Barta bounds for the odd (0,2) level of charges 3 and 2 in a plane at R = 1.5

An electron in ℝ² has H = −½Δ − 3/r_A − 2/r_B in atomic units, with A and B fixed 1.5 apart. With ξ = (r_A+r_B)/1.5 and η = (r_B−r_A)/1.5, the odd (0,2) state is y f(ξ)g(η), y being the coordinate across the axis, where f has no node and g has 2 nodes. We enclose its energy E without any integral.

Bounds are rounded outwards (lower ones down, upper ones up). Gaps come from the printed bounds.

For E = −(8/9)p², 2r_Ar_B(H−E) acts on fg as the sum of
X = −(ξ²−1)∂² − 3ξ∂ + p²(ξ²−1) − 7.5ξ and Y = −(1−η²)∂² + 3η∂ + p²(1−η²) − 1.5η.
X's lowest eigenvalue α and Y's third β grow with p and cancel at this level, so α + β ≥ 0 at some p proves E ≥ −(8/9)p². Barta's inequality, applied between the nodes, keeps them within the ranges of Xf/f and Yg/g for trial functions with the right numbers of nodes. These ratios have poles unless Xf and Yg vanish at the nodes.

From below, take p = 1.12, t = (ξ−1)/(ξ+1) in [0,1), and f = (ξ+1)^(1.849) e^(−1.12ξ)h(t). Then Xf/f has the term (2.24×3.349 − 7.5)ξ ≥ 0.00176, and the rest is −6.9153 − 4.3433t − [t(1−t)²h″ + (1.5 − 2.782t − 3.198t²)h′]/h. Put h = exp(∫v dt) with v = 0.78. That makes the rest
−8.0853 − 2.7817t + 3.7112t² − 0.6084t³,
whose turning and end values are −8.0853 at t = 0, −8.6440 at 0.42 and −7.7642 at 1. Adding the ξ term's 0.00176, α ≥ −8.643.
Put g = (η+0.447)(η−0.573)exp(∫v dη) with v = ℓ + (η+0.447)(η−0.573)(−0.007 − 0.002η), where ℓ ≈ 0.2112 + 0.1537η has the least degree that makes Yg vanish at −0.447 and 0.573. Then Yg/g = 1.2544 − 1.5η − 1.2544η² − (1−η²)(0.2005 + 0.0526η + 0.0152η² − 0.0029η³ − 0.0006η⁴ + (3×10⁻⁵)η⁵ + (4×10⁻⁶)η⁶) + 3η(0.2130 + 0.1551η − 0.0067η² − 0.002η³) − (−7.5990 − 0.9109η − 0.6246η² + 0.0275η³ + 0.008η⁴), the last bracket coming from differentiating the factor (η+0.447)(η−0.573). That is
8.6529 − 0.0027η + 0.0208η² + 0.0078η³ + 0.0018η⁴ − 0.0030η⁵ − 0.0006η⁶ + (3×10⁻⁵)η⁷ + (4×10⁻⁶)η⁸,
whose turning and end values are 8.6728 at η = −1, 8.6528 at 0.06 and 8.6770 at 1. So β ≥ 8.652, α + β ≥ 0.009, and E ≥ −(8/9)(1.12)² ≥ −1.116. Here and below, coefficients are shown rounded, but each step and value uses the exact ones.

From above, take p = 1.05, and f = (ξ+1)^(2.07) e^(−1.05ξ)h(t). Then Xf/f has the term (2.1×3.57 − 7.5)ξ ≤ −0.003, and the rest is −7.452 − 5.320t − [t(1−t)²h″ + (1.5 − 2.06t − 3.64t²)h′]/h. Put h = exp(∫v dt) with v = 0.9. That makes the rest
−8.802 − 4.276t + 4.896t² − 0.81t³,
whose turning and end values are −8.802 at t = 0, −9.817 at 0.50 and −8.992 at 1. Adding the ξ term's −0.003, α ≤ −8.80.
Put g = (η+0.44)(η−0.57)exp(∫v dη) with v ≈ 0.217 + 0.104η, which makes Yg vanish at −0.44 and 0.57. Then Yg/g = 1.103 − 1.5η − 1.103η² − (1−η²)(0.151 + 0.045η + 0.011η²) + 3η(0.217 + 0.104η) − (−7.749 − 0.896η − 0.415η²)
= 8.701 + 0.003η − 0.236η² + 0.045η³ + 0.011η⁴,
whose turning and end values are 8.427 at η = −1, 8.701 at 0.01 and 8.523 at 1. So β ≤ 8.71, α + β ≤ −0.09, and E ≤ −(8/9)(1.05)² ≤ −0.980.

At p = 1.12, α's floor −8.643 becomes −11.26 without the coefficient 0.78. At p = 1.12, β's floor 8.652 becomes 7.76 with the node −0.447 at −0.497, 7.28 with the node −0.447 at −0.397, 6.77 with the node 0.573 at 0.523, 7.45 with the node 0.573 at 0.623, 8.642 without the coefficient −0.007 and 8.653 without the coefficient −0.002. A floor can rise here because the certificate's numbers were rounded. Without (ξ+1)^(1.849), Xf/f would fall like −4.14ξ and give no bound.

Tuning p, the nodes and the polynomials in the two exponents, of the listed degrees in t and η, gives these bounds on E. It starts from a fit to the finite-difference results below. The slack is how far the floors lie under α and β at the true p.
degrees | lower | upper | gap/(−E) | slack under α, β | time
0, 2 | −1.42 | −0.77 | 59% | 3, 0.02 | 60 ms
0, 3 | −1.42 | −0.77 | 59% | 3, 0.002 | 70 ms
1, 4 | −1.113 | −1.016 | 8.8% | 0.07, 0.0002 | 90 ms
1, 5 | −1.113 | −1.016 | 8.8% | 0.07, 2×10⁻⁵ | 0.1 s
2, 6 | −1.1062 | −1.1001 | 0.55% | 0.02, 1×10⁻⁶ | 90 ms
3, 8 | −1.1035 | −1.1023 | 0.11% | 0.002, <10⁻⁶ | 0.1 s
4, 10 | −1.10336 | −1.10323 | 0.012% | 0.0005, <10⁻⁶ | 0.1 s

Finite differences, uncertified, give E ≈ −1.10329 and α = −β ≈ −8.657, with g vanishing at η ≈ −0.447 and 0.573.